Cutting planes from counting electrons and coupling spins: 5 electrons in 6 orbitals of H₂B···H···CH₃ with H1 1.28 Å from B and 1.48 Å from C

The reacting complex H₂B···H···CH₃, with H1 1.28 Å from B and 1.48 Å from C, in a straight line. Bond lengths in Å: B–H4 1.16. We keep 5 electrons in 6 localized ROHF/cc-pVDZ orbitals of the doublet, and freeze the other 12. Filled in the mean field: 1 = σ(B–H4), 2 = σ(B–H1–C). Half filled: 3 = sp(B) − sp(C). Empty: 4 = p(B), 5 = σ*(B–H4), 6 = σ*(H1–B).

H = Σ h_pq E_pq + ½ Σ (pq|rs)(E_pq E_rs − δ_qr E_ps), where E_pq = a_p†a_q + b_p†b_q, and a and b annihilate up and down electrons. Our bounds are for this finite model, defined by these rounded integrals, with h_pq = h_qp, (pq|rs) = (qp|rs) = (rs|pq) and all others zero. Repulsion integrals under 10 were replaced by their mean field. All energies are in millihartree.
h11 = −2051, h22 = −2146, h33 = −1504, h44 = −1621, h55 = −1255, h66 = −1282, h12 = −75, h13 = −36, h15 = −89, h16 = 61, h23 = −117, h25 = −49, h26 = −81, h35 = −40, h36 = 165, h56 = 54
(11|11) = 640, (11|22) = 302, (11|33) = 228, (11|44) = 408, (11|55) = 583, (11|66) = 327, (22|22) = 578, (22|33) = 407, (22|44) = 367, (22|55) = 326, (22|66) = 559, (33|33) = 484, (33|44) = 262, (33|55) = 240, (33|66) = 404, (44|44) = 481, (44|55) = 419, (44|66) = 381, (55|55) = 579, (55|66) = 348, (66|66) = 579
(14|14) = 34, (15|15) = 132, (16|16) = 14, (23|23) = 91, (24|24) = 25, (25|25) = 14, (26|26) = 123, (34|34) = 11, (36|36) = 67, (45|45) = 29, (46|46) = 22, (56|56) = 16
(11|12) = 10, (11|13) = −23, (11|15) = −52, (11|23) = 68, (11|25) = 24, (11|26) = −39, (11|35) = 24, (11|36) = −69, (11|56) = −10, (22|13) = 19, (22|15) = 55, (22|16) = −26, (22|23) = 49, (22|26) = 102, (22|36) = −21, (22|56) = −11, (33|13) = 21, (33|15) = 31, (33|16) = −10, (33|23) = −68, (33|26) = 24, (33|36) = 68, (44|12) = 13, (44|15) = 72, (44|16) = −11, (44|23) = 85, (44|26) = −39, (44|36) = −78, (55|13) = −21, (55|15) = −47, (55|23) = 76, (55|25) = 16, (55|26) = −40, (55|35) = 18, (55|36) = −74, (66|13) = 15, (66|15) = 60, (66|16) = −22, (66|23) = 41, (66|26) = 105, (66|36) = −21
(13|15) = 13, (14|24) = 15, (14|45) = 28, (14|46) = −14, (15|23) = 20, (15|26) = −11, (15|35) = −13, (15|36) = −18, (16|56) = 12, (23|26) = −16, (23|36) = −64, (24|34) = 16, (24|45) = 12, (24|46) = −20, (25|35) = 10, (25|56) = −12, (26|36) = 21, (34|46) = −15, (35|56) = −10, (45|46) = −12

How far can a lower bound on the energy E of the lowest doublet be raised by linear inequalities that can be derived by hand, with no new matrix conditions? The variational 2-RDM (two-electron reduced density matrix) lower bound, or bootstrap, is a semidefinite program. Its unknowns are the one- and two-body moments (expectation values), and it minimizes ⟨H⟩ under conditions that the true state meets. The moments that it finds, the minimizer, need not be those of any state. They can be taken real, and averaged over spin rotations and the changes of orbitals' signs that leave H unchanged. For an open shell, averaging over rotations makes the program smaller but the bound weaker. We start with the sum rules ⟨N⟩ = 5, ⟨E_pq N⟩ = 5⟨E_pq⟩ and ⟨S²⟩ = ¾, and with ⟨O†O⟩ ≥ 0 for every O that removes two electrons (the P condition), adds two (Q) or moves one (G). At each step we try several further conditions, and keep the cheapest that gains at least two thirds as much as the best.

For orbital 1, say, n1 = E11, m1 = 2 − n1, q1 = n1 − 1, S1 is its spin, and z1, s1 and d1 project on zero, single and double occupation. A configuration lists the number of electrons in each orbital. The upper bound comes from a trial state, here the lowest doublet eigenvector, at −6324.119. Its main configurations, with their weights rounded down, are 221000 97.5%, 211001 0.83%, 021020 0.62%, 201002 0.49%, 021200 0.09%, 111200 0.05%. Numbers are computed in floating point unless they are called proved. Proved bounds are rounded outwards. Unproved energies and gains can be off by 1 in their last digit, as we round them so that they add up. Working uses the printed numbers, an expectation value given without working uses the unrounded moments, and a 0 may be a small number rounded.

Step 1. P, Q and G give −6330.544, which leaves a gap of 6.425. We show a few of the moments, rounded, in units of 10⁻⁴. We mostly pick ones that differ a lot from the trial state's, or that a test below depends on.
moment | meaning | trial state | minimizer
n4 | electrons in p(B) | 50 | 276
q3 | excess electrons in orbital 3 | −3 | −159
z2 | σ(B–H1–C) empty | 57 | 119
S1·S4 | spin correlation of σ(B–H4) and p(B) | 0 | 18
S2·S3 | spin correlation of σ(B–H1–C) and orbital 3 | −41 | −110
S4·S6 | spin correlation of p(B) and σ*(H1–B) | 0 | 31
E32 | an electron from σ(B–H1–C) to orbital 3 | −256 | −442
Against the trial state, the minimizer changes the terms of H that move no electrons by +12.11. Among the others, it saves most on moving an electron from σ(B–H1–C) to σ*(H1–B) (−3.84), then an electron from σ(B–H1–C) to orbital 3 (−3.67), then a pair from σ(B–H1–C) to σ*(H1–B) (−2.59).

To find the numbered tests, we scan thousands of simple inequalities at the minimizer, and pick a few that it breaks, favouring short ones with a large estimated gain.

(1) While p(B) holds one electron, the other orbitals have spin 0 or 1, to make ½ in all. Then S4·S = ½(S² + S4² − (S − S4)²) is ¾ or −¼. So S4·S ≤ ¾ s4.
⟨S4·S⟩ = ⟨¾ s4 + S1·S4 + S2·S4 + S3·S4 + S4·S5 + S4·S6⟩ = ¾(107) + 18 + 7 + 11 + 8 + 31 ≈ 155
⟨¾ s4 − S4·S⟩ = ¾(107) − 155 ≈ −75, which is impossible. The trial state gives 0.

(2) Let T = S2 + S3 + S6, the spin of σ(B–H1–C), orbital 3 and σ*(H1–B), and X = s3 − s2 − s6. If just 3 is singly occupied, X = 1 and a spin is left over, so T² ≥ ¾. Otherwise X ≤ 0. So T² ≥ ¾X.
⟨T² − ¾X⟩ = ⟨(3/2) s2 + (3/2) s6 + 2 S2·S3 + 2 S2·S6 + 2 S3·S6⟩ = (3/2)(40) + (3/2)(53) + 2(−110) + 2(2) + 2(−56) = −188.5, which is impossible. The trial state gives 166. Mixing in 188.5/354.5 ≈ 53% of the trial state would repair it, so alone it can close at most that much of the gap.

(3) An odd number of electrons in orbital 3 leaves a net spin. With Y = q3 and T = 2 S2 + S3, Y + 2Tz is odd, so its square is at least 1, and averaging over rotations gives 3Y² + 4T² ≥ 3.
⟨Y²⟩ = ⟨1 − s3⟩ = 10000 − 9820 = 180
⟨T²⟩ = ⟨3 s2 + ¾ s3 + 4 S2·S3⟩ = 3(40) + ¾(9820) + 4(−110) = 7045
⟨3Y² + 4T² − 3⟩ = 3(180) + 4(7045) − 30000 = −1280, which is impossible. The trial state gives 608. So alone it can close at most 1280/1888 ≈ 68% of the gap.

A condition's cost is its number of Lagrange multipliers: one for an equation or inequality, and r(r + 1)/2 for each spin block with r rows, which makes 2034 for P, Q and G. Its gain is the rise in the bound when we add it and solve again.
condition | cost | gain
(1) alone | 1 | 0.469
(2) alone | 1 | 0.572
(3) alone | 1 | 0.452
(1) for every choice of orbitals | 6 | 1.130
(3) for every choice of orbitals | 30 | 0.591
(2) for every choice of orbitals | 60 | 0.572
We keep (1) for every choice of orbitals, and the gap falls to 5.295.

Step 2.
moment | meaning | trial state | minimizer
n4 | electrons in p(B) | 50 | 280
m1n4 | holes in σ(B–H4) times electrons in p(B) | 51 | 225
m2n6 | holes in σ(B–H1–C) times electrons in σ*(H1–B) | 294 | 400
S3·S5 | spin correlation of orbital 3 and σ*(B–H4) | 0 | 23
E62² | a pair from σ(B–H1–C) to σ*(H1–B) | −1405 | −1652

(4) X = m2 − q3 − n6, or 3 less the electrons in σ(B–H1–C), orbital 3 and σ*(H1–B), takes integer values, so X² ≥ X.
⟨X⟩ = ⟨m2 − q3 − n6⟩ = 283 − (−139) − 208 = 214
⟨X²⟩ = ⟨1 + m2 + n6 + 2 z2 − s3 + 2 d6 − 2 m2q3 − 2 m2n6 + 2 q3n6⟩ = 10000 + 283 + 208 + 2(110) − 9840 + 2(76) − 2(14) − 2(400) + 2(−24) = 147
⟨½X(X − 1)⟩ = ½(147) − ½(214) = −33.5, which is impossible. The trial state gives 13. So alone it can close at most 33.5/46.5 ≈ 72% of the gap.

(5) An odd number of electrons in σ(B–H4), p(B) and σ*(B–H4) leaves a net spin. With Y = m1 − n4 − n5 + 1 and T = S1 + S4 + S5, Y + 2Tz is odd, so 3Y² + 4T² ≥ 3.
⟨Y²⟩ = ⟨1 + 3 m1 − n4 − n5 + 2 z1 + 2 d4 + 2 d5 − 2 m1n4 − 2 m1n5 + 2 n4n5⟩ = 10000 + 3(232) − 280 − 166 + 2(95) + 2(71) + 2(78) − 2(225) − 2(319) + 2(36) = 9722
⟨T²⟩ = ⟨¾ s1 + ¾ s4 + ¾ s5 + 2 S1·S4 + 2 S1·S5 + 2 S4·S5⟩ = ¾(43) + ¾(138) + ¾(10) + 2(−30) + 2(−6) + 2(−4) ≈ 63
⟨3Y² + 4T² − 3⟩ = 3(9722) + 4(63) − 30000 = −582, which is impossible. The trial state gives 36.

(6) W = S2·S5 − 3 S3·S5 vanishes unless σ*(B–H4) has an unpaired electron. If only orbital 2 has one too, W ≥ −¾, and if only 3 has, W ≥ −¾. If both have, W is −½ in the quartet and ½ ± ½√13 in the doublets. So, rounding down, W ≥ −(11/8) s5.
⟨(11/8) s5 + S2·S5 − 3 S3·S5⟩ = (11/8)(10) + (−9) − 3(23) ≈ −64, which is impossible. The trial state gives 10.5.

condition | cost | gain
(4) alone | 1 | 0.153
(5) alone | 1 | 0.435
(6) alone | 1 | 0.049
(2) alone | 1 | 0.003
(4), (5) and (6) | 3 | 0.453
(4) for every choice of orbitals | 20 | 0.153
(5) for every choice of orbitals | 20 | 0.500
(3) for every choice of orbitals | 30 | 0.006
(6) for every choice of orbitals | 120 | 0.083
The last addition has cut the gain of (2) from 0.572 to 0.003. We keep (5) alone, and the gap falls to 4.860.

Step 3.
moment | meaning | trial state | minimizer
d6 | σ*(H1–B) doubly occupied | 53 | 81
n4 | electrons in p(B) | 50 | 250
q3 | excess electrons in orbital 3 | −3 | −93
m2n6 | holes in σ(B–H1–C) times electrons in σ*(H1–B) | 294 | 402
E62² | a pair from σ(B–H1–C) to σ*(H1–B) | −1405 | −1664

(7) W = 5 S3·S6 − 3 S1·S6 vanishes unless σ*(H1–B) has an unpaired electron. If only orbital 3 has one too, W ≥ −15/4, and if only 1 has, W ≥ −¾. If both have, W is ½ in the quartet and −4 or 3 in the doublets. So W ≥ −4 s6.
⟨4 s6 + 5 S3·S6 − 3 S1·S6⟩ = 4(47) + 5(−41) − 3(10) = −47, which is impossible. The trial state gives 147. So alone it can close at most 47/194 ≈ 24% of the gap.

(8) An odd number of electrons in σ(B–H1–C), orbital 3 and σ*(H1–B) leaves a net spin. With Y = m2 − q3 − n6 and T = S2 + S3 + S6, Y + 2Tz is odd, so 3Y² + 4T² ≥ 3.
⟨Y²⟩ = ⟨1 + m2 + n6 + 2 z2 − s3 + 2 d6 − 2 m2q3 − 2 m2n6 + 2 q3n6⟩ = 10000 + 275 + 210 + 2(102) − 9877 + 2(81) − 2(8) − 2(402) + 2(−6) = 142
⟨T²⟩ = ⟨¾ s2 + ¾ s3 + ¾ s6 + 2 S2·S3 + 2 S2·S6 + 2 S3·S6⟩ = ¾(70) + ¾(9877) + ¾(47) + 2(−49) + 2(1) + 2(−41) = 7317.5
⟨3Y² + 4T² − 3⟩ = 3(142) + 4(7317.5) − 30000 = −304, which is impossible. The trial state gives 155. So alone it can close at most 304/459 ≈ 66% of the gap.

(9) X = m2 − n6, or 2 less the electrons in σ(B–H1–C) and σ*(H1–B), takes integer values, so X² ≥ X.
⟨X⟩ = ⟨m2 − n6⟩ = 275 − 210 = 65
⟨X²⟩ = ⟨m2 + n6 + 2 z2 + 2 d6 − 2 m2n6⟩ = 275 + 210 + 2(102) + 2(81) − 2(402) = 47
⟨½X(X − 1)⟩ = ½(47) − ½(65) = −9, which is impossible. The trial state gives 13.4. So alone it can close at most 9/22.4 ≈ 40% of the gap.

condition | cost | gain
(7) alone | 1 | 0.011
(8) alone | 1 | 0.065
(9) alone | 1 | 0.017
(4) alone | 1 | 0.005
(9) for every choice of orbitals | 15 | 0.017
(8) for every choice of orbitals | 20 | 0.065
(4) for every choice of orbitals | 20 | 0.005
(7) for every choice of orbitals | 120 | 0.019
We keep (8) alone, and the gap falls to 4.795.

Step 4.
moment | meaning | trial state | minimizer
n4 | electrons in p(B) | 50 | 208
m1m2 | holes in σ(B–H4) times holes in σ(B–H1–C) | 14 | 163
S1·S2 | spin correlation of σ(B–H4) and σ(B–H1–C) | −4 | 10
E32 | an electron from σ(B–H1–C) to orbital 3 | −256 | −366
E62² | a pair from σ(B–H1–C) to σ*(H1–B) | −1405 | −1675
Against the trial state, the minimizer changes the terms of H that move no electrons by +8.36. Among the others, it saves most on moving a pair from σ(B–H1–C) to σ*(H1–B) (−3.32), then an electron from σ(B–H1–C) to σ*(H1–B) (−1.54), then an electron from σ(B–H1–C) to orbital 3 (−1.16).

(10) Let F be the part of H on σ(B–H1–C), orbital 3 and σ*(H1–B), with the mean field of electrons outside (2 in orbital 1), which makes h22 = −1542, h33 = −1048, h66 = −642, h23 = 19, h26 = −159 and h36 = 27.
Diagonalizing it for each number of electrons and spin that can occur there, and rounding down to eighths, shows that F is at least: (0, 0) 0, (1, ½) −1570.375, (2, 0) −2548.875, (2, 1) −2280.125, (3, ½) −2847.75, (3, 3/2) −2143, (4, 0) −2700.875, (4, 1) −2152.125, (5, ½) −1609.25, (6, 0) 95.
With X = n2 + n3 + n6 − 3 and T = S2 + S3 + S6, it follows that F ≥ L = −2906.25 − 76 X + 281 X² + 78 T². This is a subsystem constraint.
As plain numbers, the minimizer has ⟨F⟩ = −2843.97, ⟨X⟩ = −0.0138, ⟨X²⟩ = 0.0141 and ⟨T²⟩ = 0.7394, so ⟨F − L⟩ = −2843.97 + 2906.25 + 76(−0.0138) − 281(0.0141) − 78(0.7394) ≈ −0.4, which is impossible. The trial state gives 0.88. So alone it can close at most 0.4/1.28 ≈ 31% of the gap.

(11) Let T = S1 + S5, the spin of σ(B–H4) and σ*(B–H4), and R = S − T. They must couple to spin ½, so T·S = ½(S² + T² − R²) is 0 if T² = 0, and otherwise has these ranges: T² = ¾, −¼ to ¾; T² = 2, −½ to 1. So T² − T·S ≥ 0.
⟨T·R⟩ = ⟨S1·S2 + S1·S3 + S1·S4 + S1·S6 + S2·S5 + S3·S5 + S4·S5 + S5·S6⟩ = 10 + (−10) + 1 + 6 + (−6) + 13 + 4 + (−6) = 12
With T·S = T² + T·R, ⟨T² − T·S⟩ = ⟨−T·R⟩ = −12, which is impossible. The trial state gives 4.4. So alone it can close at most 12/16.4 ≈ 73% of the gap.

condition | cost | gain
(10) alone | 1 | 0.040
(11) alone | 1 | 0.097
(9) alone | 1 | 0.050
(10) and (11) | 2 | 0.152
(11) for every choice of orbitals | 15 | 0.097
(7) for every choice of orbitals | 120 | 0.008
We keep (10) and (11), and the gap falls to 4.643.

One more scan finds no promising inequality that differs much from the earlier tests, so we stop.

Erdahl's T1 condition is ⟨O†O + OO†⟩ ≥ 0 for any sum O of products of three annihilators. The three-body terms cancel. T2 is like T1, but for products of a creator followed by two annihilators. T2′ extends T2 by letting each of its two squares add its own single annihilators, on any of the same orbitals, to O.
These four additions cost 10, and close 28% of the gap. Leaving out each addition in turn would lose 0.544, 0.382, 0.062 and 0.152. For comparison, P, Q and G would leave 2.107 with all of T1 at a cost of 2695, or 0.102 with all of T2′ at a cost of 30201. On top of all of T2′, our inequalities would still gain 0.004, so it doesn't imply them all.

For the member of the multiplet with Sz = S, which S₊ annihilates, instead of the average over rotations, P, Q and G alone would cost 5772 and leave an energy gap of 2.017.

For the conditions that we kept, the Lagrange multipliers write H as a constant plus terms with nonnegative expectation values (a sum-of-squares certificate, too long to print). Rounding them and the trial state, checking in exact arithmetic and rounding the result outwards proves −6328.763 ≤ E ≤ −6324.119.
Evaluating the certificate in the trial state shows where the remaining gap is, rounded so as to add up: 1.175 in P, 0.416 in Q, 2.710 in G, 0.007 in (1) for every choice of orbitals, 0.043 in (5), 0.063 in (8) and 0.229 in (10) and (11).